Nine spin-polarized electrons on Haldane's sphere at 2l = 16 with gate-screened repulsion in the n = 1 level

N = 9 spin-polarized electrons share the 17 orbitals of one Landau level on a sphere, a finite shell with l = 8. That is the value 2l = 2 N − 2 of the composite-fermion liquid ν = 1/2 state. With n_m the number of pairs of angular momentum 2l − m (m odd), and Haldane's pseudopotentials V_m as coefficients,
H = 0.2812 n₁ + 0.1957 n₃ + 0.1135 n₅ + 0.0819 n₇ + 0.0656 n₉ + 0.0565 n₁₁ + 0.0513 n₁₃ + 0.0487 n₁₅.
These are the rounded values for 1/r − 1/√(r² + 16) (in units of e²/εℓ) in the n = 1 Landau level, with r the chord in magnetic lengths ℓ and radius √7. There is no neutralizing background. Bound the ground-state energy E.

Bounds are rounded outwards (lower ones down, upper ones up), and the certificate's constant down. Gaps come from the printed numbers, and the shares of the excess are rounded to sum to 100%.

The 8 numbers n_m ≥ 0 sum to 36. Spread evenly over the pair states they give 5.368, the mean energy of all 24,310 states. The occupations 11100000011111100 of the L_z orbitals give E ≤ 4.997. An unrestricted determinant (0.1 s) gives E ≤ 4.972. The best vector in 910 occupation states (70 ms) gives E ≤ 4.886. Gaps to the best upper bound are given as shares of the 0.482 gained below that mean.

Minimizing ⟨H⟩ over mean n_m, under conditions that every state obeys, bounds E from below. The rank-k density multipole has the square G_k = 9 + 2 Σ R_k(m) n_m ≥ 0, where the 6j symbol in R_k(m) = 17(−1)^m{8 8 16−m; 8 8 k} makes it a polynomial in x = (16 − m)(17 − m)/144 − 1: R₁ = x, R₂ = (144 x² + x − 48)/95. The eight holes form h_m = n_m − (1/17) w_m ≥ 0 pairs in a channel of w_m states, so n₁ ≥ 31/17, n₃ ≥ 27/17, n₅ ≥ 23/17 and so on.
With G₁ alone, the minimum 3.923 has n₅ = 216/7 and n₇ = 36/7, where R₁ ≈ −0.083, −0.375 and G₁ = 0. Dually, with rounded multipliers, every V_m ≥ 0.1225 + 0.1083 R₁, and Σ R_k n_m ≥ −4.5, so E ≥ 36·0.1225 − 4.5·0.1083 ≥ 3.922.
With G₁ and G₂ alone, the minimum 4.640 has n₁ ≈ 5.82, n₅ = 308/13 and n₁₅ ≈ 6.49, where R₂ ≈ 0.175, −0.496, 0.958 and G₁ = G₂ = 0. Dually, again with rounded multipliers, every V_m ≥ 0.1576 + 0.1694 R₁ + 0.0606 R₂, so E ≥ 36·0.1576 − 4.5·0.2300 ≥ 4.638.
With G₁, …, G₃ alone, the minimum 4.643 has n₁ ≈ 5.90, n₅ = 162/7, n₇ = 45/77 and n₁₅ ≈ 6.37, where R₃ ≈ −0.246, 0.110, 0.434, −0.917 and G₁ = G₂ = G₃ = 0.
With G₁, …, G₅ alone, the minimum 4.669 has n₁ ≈ 6.30, n₅ ≈ 21.95, n₁₁ ≈ 1.90 and n₁₃ ≈ 5.86, where R₅ ≈ −0.456, −0.101, 0.431, −0.039 and G₁ = G₂ = G₅ = 0.
Each row gives the bound, and the multipole that its minimum violates most, both from unrounded n_m.
conditions | E ≥ | gap | worst multipole | time
G_k, k ≤ 1 | 3.923 | 200% | G₂ = −25 | <1 ms
G_k, k ≤ 2 | 4.640 | 51% | G₅ = −11 | <1 ms
G_k, k ≤ 3 | 4.643 | 50% | G₅ = −12 | <1 ms
G_k, k ≤ 4 | 4.643 | 50% | G₅ = −12 | <1 ms
G_k, k ≤ 5 | 4.669 | 45% | G₆ = −13 | <1 ms
G_k, k ≤ 6 | 4.731 | 32% | G₁₀ = −5.5 | 1 ms
G_k, k ≤ 8 | 4.737 | 31% | G₁₀ = −5.2 | 1 ms
G_k, k ≤ 10 | 4.742 | 30% | G₁₁ = −5.0 | 2 ms
G_k, k ≤ 12 | 4.746 | 29% | G₁₄ = −0.13 | 2 ms
G_k, k ≤ 16 | 4.747 | 29% | all ≥ 0 | 2 ms
all G_k, holes | 4.752 | 28% | all ≥ 0 | 3 ms
Onsager's choice, subtracting the potential's own multipole expansion, gives 3.898 (gap 205%).

A rounded certificate for the full linear program subtracts
0.08533 G₁ + 0.02966 G₂ + 0.00516 G₅ + 0.00327 G₆ + 0.00099 G₁₀ + 0.0046 G₁₁ + 0.00629 h₃
from H, leaving the constant −1.15110 and pair energies ≥ 0.16397. So E ≥ 36·0.16397 − 1.15110 ≥ 4.751. The best trial state's excess of 0.135 over that sits, by unrounded values, in G₂ (32%), h₃ (19%), G₁₁ (16%), G₅ (14%), G₆ (14%) and G₁₀ (5%). The unrounded certificate, which isn't printed, proves the stronger 4.752.

For cubic O, O†O + OO† has no three-body part, so it constrains the n_m too. Its positivity for O = a†a†a† (T1: 19 blocks up to 3×3, 20 ms) gives 4.802 (gap 17%). Adding O = a†a†a (T2: 23 blocks up to 8×8, 70 ms) gives 4.838 (gap 10%). In all, 4.838 ≤ E ≤ 4.886, with the lower bound from the run with T2, whose own certificate isn't printed.

The mean n_m at each optimum, and the structure factor from all the unrounded n_m (uncertified):
m | x | spread evenly | linear program | + T1, T2 | best trial
1 | 0.67 | 8.21 | 6.98 | 6.64 | 6.50
3 | 0.26 | 7.15 | 1.59 | 4.19 | 5.55
5 | −0.08 | 6.09 | 14.01 | 9.41 | 6.86
7 | −0.38 | 5.03 | 3.41 | 6.35 | 7.83
9 | −0.61 | 3.97 | 6.37 | 4.70 | 4.48
11 | −0.79 | 2.91 | 1.48 | 2.88 | 2.89
13 | −0.92 | 1.85 | 1.03 | 1.37 | 1.45
15 | −0.99 | 0.79 | 1.13 | 0.47 | 0.43
G_k/9 for k = 1, …, 12, linear program: 0, 0, 1.30, 1.05, 0, 0, 0.41, 1.79, 1.22, 0, 0, 0.45.
+ T1, T2: 0.00, 0.10, 1.22, 0.70, 0.33, 0.31, 0.70, 0.95, 0.79, 0.50, 0.34, 0.31.
Best trial: 0.00, 0.16, 1.18, 0.54, 0.40, 0.62, 0.73, 0.55, 0.61, 0.69, 0.54, 0.32.

Adding ⟨H⟩ ≤ 4.887 (just above the upper bound) and extremizing each quantity proves that every ground state has 5.08 ≤ ⟨n₁⟩ ≤ 7.43, 3.40 ≤ ⟨n₃⟩ ≤ 8.01, 4.08 ≤ ⟨G₃⟩ ≤ 12.59 and G₁ ≤ 0.583. As L(L + 1) = 72 G₁, its angular momentum is L ≤ 5, out of a possible 36.